Inner projections for two charged anyons with statistics parameter 1/3 in a trap

Two anyons in a plane gain the phase exp(iπα), α = 1/3, on exchange, and their wavefunction vanishes at contact. They have H = ½(p₁² + p₂² + r₁² + r₂²) + V in oscillator units, with V = 0.5/r at distance r. E is the lowest level with relative angular momentum 2 + α and an unexcited centre of mass.

Bounds are rounded outwards (lower ones down, upper ones up). Gaps come from the printed numbers.

Write the state as f(r) times the free r^(7/3) exp(−r²/4). On f, H = 13/3 + K + V, and means ⟨…⟩ have the weight r^(17/3) exp(−r²/2). Here Krᵏ = k rᵏ − k(k + 14/3) rᵏ⁻², so Kr = −(17/3)/r + r and Kr² = −40/3 + 2r². Its levels are 0, 2, 4, … ⟨Krᵏ⟩ = 0 and ⟨r⟩ = μ = √2 Γ(23/6)/Γ(10/3) ≈ 2.487298 give ⟨r⁻¹⟩ = (3/17)μ, ⟨r²⟩ = 20/3, ⟨r³⟩ = (23/3)μ, ⟨r⁴⟩ = 520/9 and ⟨r⁵⟩ = (667/9)μ.

Schwarz's inequality gives V ≥ |g⟩⟨g|/⟨g²/V⟩ for any g. Choosing g = (K − ε)f makes this weaker repulsion solvable: it lifts as many of K's levels above ε as the quadratic form G = ⟨fg⟩ + ⟨g²/V⟩ has negative directions. Try f = 1 + (3/34)r, with Kf = −(1/2)/r + (3/34)r and 1/V = r/0.5:
⟨f²⟩ = ⟨1 + (3/17)r + (9/1156)r²⟩ = 1 + (3/17)μ + 15/289 = 304/289 + (3/17)μ
⟨f Kf⟩ = ⟨−(1/2)/r − 3/68 + (3/34)r + (9/1156)r²⟩ = −(3/34)μ − 3/68 + (3/34)μ + 15/289 = 9/1156
⟨rf²⟩ = ⟨r + (3/17)r² + (9/1156)r³⟩ = μ + 20/17 + (69/1156)μ = 20/17 + (1225/1156)μ
⟨rf Kf⟩ = ⟨−1/2 − (3/68)r + (3/34)r² + (9/1156)r³⟩ = −1/2 − (3/68)μ + 10/17 + (69/1156)μ = 3/34 + (9/578)μ
⟨r(Kf)²⟩ = ⟨(1/4)/r − (3/34)r + (9/1156)r³⟩ = (3/68)μ − (3/34)μ + (69/1156)μ = (9/578)μ.
So G ≈ 0.085245 − 1.9987ε + 7.6245ε², negative from 0.054 to 0.209. Hence E − 13/3 ≥ 0.208. This f has the exact cusp, so (K + V)f = 3/68 + (3/34)r, with mean 0.21811 and variance 0.00154. Temple's bound with the free level 2 is 0.217.

At ε = 0.217, one level must be lifted:
f = 1 + 0.071r − 0.0039r²
g ≈ −0.402333/r − 0.165 + 0.055593r − 0.0069537r² (used unrounded)
⟨fg⟩ ≈ ⟨−0.40233/r − 0.19357 + 0.045447r − 0.0023631r² − 0.00071053r³ + 0.000027119r⁴⟩ ≈ −0.28486
⟨g²/V⟩ ≈ ⟨0.32374/r + 0.26554 − 0.035018r − 0.025501r² + 0.010771r³ − 0.0015463r⁴ + 0.000096708r⁵⟩ ≈ 0.28441.
G ≈ −0.00045 < 0, so E − 13/3 ≥ 0.217. Bazley's projection on 1, 2, 4, 8 and 16 of K's eigenfunctions gives 0.201, 0.2129, 0.21641, 0.21718 and 0.217330.

Building f from the first n of 1, r, r², …, with Rayleigh–Ritz in the same, encloses E − 13/3. Gaps are relative to V's shift of this level, about 0.217.
n | lower | upper | gap | time
2 | 0.21691 | 0.21739 | 0.22% | 8 ms
3 | 0.217339 | 0.217359 | 0.0092% | 10 ms
4 | 0.2173570 | 0.2173581 | 0.00051% | 9 ms
6 | 0.2173580204 | 0.2173580248 | 2.0×10⁻⁶% | 20 ms
So 4.5506913537 ≤ E ≤ 4.5506913582.